Delsarte–Yudin and Cohn–Woo three-point bounds for 42 particles on the sphere S⁵ with the Gaussian core exp(−1.5r²)

N = 42 classical particles lie on the unit sphere in ℝ⁶, and r is the chord between two. The energy E sums exp(−1.5r²) over all 861 pairs, and E₀ is its minimum.

Bounds are rounded outwards (lower ones down, upper ones up). The percentages that pairs and triples leave or close come from the printed bounds.

With t = x·y = 1 − r²/2, a pair has f(t) = exp(3t − 3). The zonal polynomials of S⁵ are P₁ = t, P₂ = (6t² − 1)/5, P₃ = (8t³ − 3t)/5, P₄ = (80t⁴ − 48t² + 3)/35, P₅ = (24t⁵ − 20t³ + 3t)/7, … By the addition theorem, each structure factor S_k = 1 + (1/21) Σ_pairs P_k(t) is a sum of squares. For h = Σ c_k P_k,
E = 882 c₀ − 21 h(1) + Σ_pairs (f − h) + 21 Σ_(k≥1) c_k S_k,
so E₀ ≥ 882 c₀ − 21 h(1) if h ≤ f and c₁, c₂, … ≥ 0.

Where should h touch f? The uniform moments are ⟨t^j⟩ = 0, 1/6, 0, 1/16, 0, … If S₁ to S_m vanished, a particle's 41 partners would have Σ t^j = 42⟨t^j⟩ − 1 = −1, 6, −1, 13/8, −1, … up to j = m. Rule m, the Gauss or Radau quadrature for these sums, puts w partners at each root t of a polynomial. As f's derivatives are nonnegative, its Hermite interpolant there is an h ≤ f. Each has c_k ≥ 0, and proves E₀ ≥ 21 Σ w f. The last column is the rule's own 1 + Σ w P_(m+1)(t), which no real configuration can make negative. All entries are calculated from the unrounded t and w.
m | polynomial | t (w) | f(t) | lower bound | S_(m+1)
1 | 41t + 1 | −0.024 (41) | 0.04627 | 39.8 | −7.2
2 | (t + 1)(8t − 1) | −1 (5.44), 1/8 (35.56) | 0.002479, 0.07244 | 54.3 | −7.0
3 | 7t² + t − 1 | −0.456 (17.99), 0.313 (23.01) | 0.01267, 0.1274 | 66.34 | −1.4
4 | (t + 1)(8t² − 1) | −1 (1), −0.354 (20), 0.354 (20) | 0.002479, 0.01724, 0.1438 | 67.687 | 0
The rule for m = 5 is the same. Rule 4 has S₆ = 4.1, S₇ = 0, S₈ = 0.74, S₉ = 0, S₁₀ = 2.4, and nothing negative up to k = 18, so by duality those degrees add nothing.

For an explicit h of degree 4, round the nodes to −1, −0.35, −0.35, 0.35, 0.35 (doubled where h is tangent). Calculated unrounded and shown to 6 decimals, f's divided differences are
order 0: 0.002479, 0.017422, 0.017422, 0.142274, 0.142274
order 1: 0.02299, 0.052267, 0.17836, 0.426822
order 2: 0.045041, 0.180132, 0.354947
order 3: 0.100067, 0.249735
order 4: 0.110865
h = 0.002479 + 0.02299(t + 1) + 0.045041(t + 1)(t + 0.35) + 0.100067(t + 1)(t + 0.35)² + 0.110865(t + 1)(t + 0.35)²(t − 0.35)
= 0.048738 + 0.147767t + 0.240377t² + 0.249735t³ + 0.110865t⁴
= 0.09573 + 0.241418 P₁ + 0.255747 P₂ + 0.156084 P₃ + 0.048504 P₄.
Here f − h = (t + 1)(t + 0.35)²(t − 0.35)² f⁽⁵⁾(ξ)/120 ≥ 0, h(1) = 0.797483 and E₀ ≥ 67.68.

Could real particles follow rule 4? Call its shells A, B, C. The polynomials ℓ_a = Σ ℓ_ak P_k that are 1 on shell a and 0 on the others are 0.0476 + 0.9524 P₂, 0.4088 − 1.4142 P₁ − 1.8231 P₂, 0.5435 + 1.4142 P₁ + 0.8707 P₂. Sums of their products would be uniform averages, so a pair in shell c, at t, would carry 42 Σ ℓ_ak ℓ_bk P_k(t)/n_k − ℓ_a(1)δ_bc − ℓ_b(1)δ_ac triangles with the other sides a and b, where n_k = 1, 6, 20 counts harmonics. The table uses the unrounded t and ℓ, and takes each triangle on one of its sides.
ab on c | Gram determinant | count
AA on A | −4 | 0
AB on A | −1.832 | 0
AC on A | −0.418 | 0
BB on A | −0.5 | 0
BC on A | 0 | 20
CC on A | −0.5 | 0
BB on B | 0.537 | 7.379
BC on B | 0.713 | 11.621
CC on B | 0.537 | 7.379
CC on C | 0.713 | 11.621
The counts aren't all integers.

For three distinct particles x, y, z let u = x·y, v = x·z, p = y·z − uv and q = (1 − u²)(1 − v²). The zonal polynomials of the azimuths about x become Q₀ = 1, Q₁ = p, Q₂ = (5p² − q)/4, Q₃ = (7p³ − 3pq)/4, Q₄ = (21p⁴ − 14p²q + q²)/8, Q₅ = (33p⁵ − 30p³q + 5pq²)/8, … Averaged over triples, M_k[i, j] = 40⟨u^i v^j Q_k⟩ + ⟨u^(i+j) (1 − u²)^k⟩ is positive semidefinite, by the same addition theorem, and the Gram determinant requires q ≥ p². A semidefinite program adds this up to total degree D, and interval arithmetic verifies its bound.
D | moments | nearest shells t (w) with w > 0.06, uncertified | lower bound | seconds
8 | 40 | −1 (1), −0.35 (20), 0.35 (20) | no gain | 0.6
10 | 66 | −1 (1), −0.35 (20), 0.35 (20) | no gain | 1.4
12 | 101 | −1 (1), −0.35 (20), 0.35 (20) | no gain | 2.8
14 | 146 | −1 (1), −0.35 (20), 0.35 (20) | no gain | 8.7

The best of 1000 numerical descents has, numerically, the same distances around every particle. Its pairs lie at t = −1 (×21), −2/5 (×210), −3/10 (×210), 3/10 (×210), 2/5 (×210), where f = 0.002479, 0.01500, 0.02024, 0.1225, 0.1653. Its verified energy gives 67.687 ≤ E₀ ≤ 67.881. Random positions average 85.55, so the correlation energy (the amount that the upper bound saves) is 17.67. Pairs alone leave 1.1% of the correlation energy. Triples close 0% of that at D = 8, 0% at D = 10, 0% at D = 12 and 0% at D = 14, leaving 1.1%.